The ground-state spin of Cr₅Fe₂ as a pair of butterflies sharing a wing tip

Sites 1, 2, 4, 5, 6 are Cr³⁺ (s = 3/2); sites 3, 7 are Fe³⁺ (s = 5/2). H = Σ J Sᵢ·Sⱼ over 10 bonds (model values, cm⁻¹):
J = 20 on 1–3, 1–4, 2–3, 2–4, 4–5, 4–6, 5–7, 6–7
J = 8 on 1–2, 5–6
Without diagonalizing, which total spin from 1/2 to 25/2 has the least energy E(S)? M is the total Sᶻ.

Bounds are rounded outwards (lower ones down, upper ones up). Differences and the percentage come from the printed bounds.

Lieb–Mattis fails on the loop 1–2–3–1, with its 3 antiferromagnetic bonds. A best collinear state turns 3, 4, 7 down and frustrates 1–2, 5–6, for an energy −516 + 2×36 = −444 and |M| = 1/2.

S(A) sums the spins on the sites A, and a ⊗ b → c gives the sizes of two spins and of their sum. In a coupled state Sᵢ acts as gᵢS(A) (projection theorem), with g = 1 at first. Joining A to B adds the energy K times the product S(A)·S(B), where K = Σ J gᵢgⱼ over the bonds between them:
  Align S(1,2) to 3: g = 1/2, inner bonds 8×2.25 = 18.
  Align S(4,7) to 4: g = 3/8 for s = 3/2 and 5/8 for s = 5/2.
  Align S(5,6) to 3: g = 1/2, inner bonds 8×2.25 = 18.
  S(4,7) with S(5,6), 4 ⊗ 3 → 1: product (2 − 20 − 12)/2 = −15, K = 2×20×(3/8)×(1/2) + 2×20×(1/2)×(5/8) = 20, energy −300; g scales by (20 − 15)/2 = 5/2 and −3/2.
  S₃ with S(4,5,6,7), 5/2 ⊗ 1 → 7/2: product (15.75 − 8.75 − 2)/2 = 2.5, K = 0, energy 0; g scales by (8.75 + 2.5)/15.75 = 5/7 and 2/7.
  S(1,2) with S(3…7), 3 ⊗ 7/2 → 1/2: product (0.75 − 12 − 15.75)/2 = −13.5, K = 2×20×(1/2)×(5/7) + 2×20×(15/56)×(1/2) = 275/14, energy −7425/28.
So min E ≤ 2×18 − 300 − 7425/28 = −14817/28, with S = 1/2. A matrix-product state certifies E(1/2) ≤ −547.94. Any sector with a lower bound above that is out.

Split H − 34M into solvable pieces, whose minima add up to a lower bound. M′ is a piece's own M:
  3.5 S₃·S(1,2) − 5M′ is least at 5/2 ⊗ 3 → 1/2: 3.5×(−10) − 5×(1/2) = −37.5; likewise S₇·S(5,6)
  11.5 S₄·S(1,2,5,6) is least at 3/2 ⊗ 6 → 9/2: 11.5×(−10.5) = −120.75
  4 S(1,2,3)² − 12M′ is least at spin 1/2: 4×0.75 − 12×(1/2) = −3; likewise S(5,6,7)²
  8.5 S(1,2)·S(3,4) − 17M′ is least at 3 ⊗ 4 → 1: 8.5×(−15) − 17×1 = −144.5; likewise S(4,7)·S(5,6)
Bonds in several pieces get their full J: 8.5 + 8 + 3.5 = 20 on 1–3; 11.5 + 8.5 = 20 on 1–4 (and bonds equivalent by symmetry). The pieces' fields total 17 + 12 + 5 = 34 on 1, 2, 3, 5, 6, 7; 2×17 = 34 on 4. Subtract the squares' s(s+1) terms, 130. The sum is −2×37.5 − 120.75 − 2×3 − 2×144.5 − 130 = −620.75, so at M = S, E(S) ≥ −620.75 + 34S. That reaches −547.94 at S ≈ 2.14, and excludes S ≥ 5/2.

A moment bound minimizes ⟨H⟩ requiring only ⟨O†O⟩ ≥ 0 for spin polynomials O of a given degree (at degree 3, scalars and vectors on connected sites), and that S² acts as S(S+1) in the moments used. Optimality adds two facts about a sector's lowest state: ⟨[H, Sᵢ·Sⱼ×Sₖ]⟩ = 0, and ⟨[O, [H, O]]⟩ ≥ 0 for O = Σ c Sᵢ·Sⱼ. Certified bounds on E(S) (costs are for S = 1/2), with a dash where one wasn't run:
S | multiplets | degree 1 (7 moments, <0.1 s) ≥ | degree 2 (61, <0.1 s) ≥ | + optimality (61, <0.1 s) ≥ | + degree 3 (182, 0.2 s) ≥ | trial ≤
1/2 | 290 | −694.05 | −548.69 | −548.50 | −547.98 | −547.94
3/2 | 524 | −676.91 | −531.53 | −531.02 | −529.18 | −528.88
5/2 | 661 | −648.31 | −501.71 | – | – | –
The spins not listed are already excluded.

Degree 1 removes none; degree 2 removes S = 3/2. E(1/2) is enclosed to 0.04 cm⁻¹ (0.0073% of 547.94). So the ground state has S = 1/2, as the collinear state suggests. The lowest level of another spin lies between −529.18 + 547.94 = 18.76 and −528.88 + 547.98 = 19.1 cm⁻¹ higher.

Uncertified, symmetrized ⟨Sᵢ·Sⱼ⟩ at S = 1/2 in the last relaxation (trial state in brackets), for one bond of each symmetry class: 2.25 (2.25) on 1–2, −4.80 (−4.80) on 1–3, −2.49 (−2.50) on 1–4.